Relaxation rate of a birth–death process with cooperatively repressed production

A count n = 0, 1, 2, … rises by one at rate b(n) = 50/(n² + 4) (cooperatively repressed production) and falls by one at rate d(n) = 0.25n + 6n/(n² + 9) (decay + substrate-inhibited removal). Bound the generator's gap Δ, with no cut-off on n.

Bounds are rounded outwards (lower ones down, upper ones up), and the constant B in Hardy's inequality is rounded up. Percentages come from the printed bounds.

For any observable f, the differences f(n+1) − f(n) decay under a tridiagonal matrix whose row n is −d(n), a(n) = b(n) + d(n+1), −b(n+1). Constants drop out, so its lowest level is Δ. A positive trial vector with successive ratios v(n) gives Chen's Barta-type bound Δ ≥ inf κ(n), κ = a(n) − d(n)/v(n−1) − b(n+1)v(n).
With v = 1, κ = (n⁸ + 4n⁷ + 8n⁶ + 410n⁵ + 1285n⁴ + 8558n³ + 13606n² + 41928n + 24120)/[4(n² + 2n + 10)(n² + 2n + 5)(n² + 4)(n² + 9)], and runs 3.35, 281/65, 71/26, 1.56, 0.948, 0.642, 0.481, 0.391, 0.340, 0.308, 0.288, 0.275, 0.266, 0.261, …. Its least value is further out, at n = 26, so Δ ≥ 0.247.
With v = 5/4, κ = (n⁹ + 9n⁸ + 76n⁷ − 32n⁶ + 2435n⁵ + 2313n⁴ + 40648n³ + 30490n² + 198240n + 30600)/[20(n² + 2n + 10)(n² + 2n + 5)(n² + 4)(n² + 9)], and runs 0.85, 2.931, 2.054, 1.281, 0.9092, 0.7558, 0.7049, 0.7025, 0.7240, 0.7577, …. Its least value is at n = 7, so Δ ≥ 0.702.

From π(n+1)/π(n) = b(n)/d(n+1), the equilibrium π runs 0.00032, 0.0046, 0.033, 0.116, 0.228, 0.268, 0.201, 0.101, 0.036, 0.0093, …, with median 5. Hardy's inequality gives Δ ≥ 1/(4B), where B is the largest product of a tail's probability and the resistance Σ1/(πb) between it and the median. From the unrounded π, the largest on each side are 0.38247 × 1.7507 for n ≤ 4 and 0.14885 × 6.1491 for n ≥ 7. So Δ ≥ 1/(4 × 0.916) ≥ 0.272.

To force κ ≥ x, take p(n) = b(n+1)v(n) from the pivots p(n) = a(n) − x − b(n)d(n)/p(n−1). Long values of b, d and a are shown to five digits, but used unrounded:
n | b | d | a | p at x = 0.81, rounded down | at 0.82, up
0 | 12.5 | 0 | 13.35 | 12.5 | 12.6
1 | 10 | 0.85 | 297/26 | 9.93 | 9.93
2 | 6.25 | 37/26 | 8 | 6.29 | 6.29
3 | 50/13 | 1.75 | 1887/325 | 3.92 | 3.92
4 | 2.5 | 1.96 | 315/68 | 2.57 | 2.57
5 | 50/29 | 145/68 | 1167/290 | 1.78 | 1.78
6 | 1.25 | 2.3 | 108/29 | 1.29 | 1.29
7 | 50/53 | 287/116 | 3.6009 | 0.981 | 0.972
8 | 25/34 | 194/73 | 1219/340 | 0.783 | 0.755
9 | 10/17 | 2.85 | 3.6387 | 0.687 | 0.599
10 | 25/52 | 665/218 | 243/65 | – | 0.471
11 | 0.4 | 847/260 | 329/85 | – | 0.284
12 | 25/74 | 59/17 | 4.0260 | – | −0.922
As p(9) ≥ (4/3)b(10), continue with v = 4/3. Then κ(10 + j) − 0.81 is at least a ratio of polynomials with no negative coefficient, so Δ ≥ 0.81. The pivot −0.922 shows that a finite block has a level at or below 0.82, so Δ ≤ 0.82.

The same two tests, with x optimized:
pivots kept | tail v | Δ ≥ | Δ ≤ | width over the best upper bound | seconds
2 | 11/8 | 0.754 | 9.32 | 1049% | 0.6
4 | 11/8 | 0.754 | 3.63 | 352% | 0.5
6 | 13/9 | 0.769 | 1.55 | 96% | 0.5
8 | 11/8 | 0.8079 | 0.954 | 18% | 0.4
10 | 9/7 | 0.81624 | 0.831 | 1.8% | 0.4
12 | 11/9 | 0.816682 | 0.81718 | 0.061% | 0.5
14 | 6/5 | 0.816687 | 0.816694 | <0.001% | 0.4

So 0.816687 ≤ Δ ≤ 0.816694, a width of under 0.001% of the upper bound. Hardy reaches 33% of that bound, and v = 5/4 reaches 86%. The test function n has ⟨b⟩/Var n ≈ 2.11/2.20, about 1.17 times that bound (uncertified).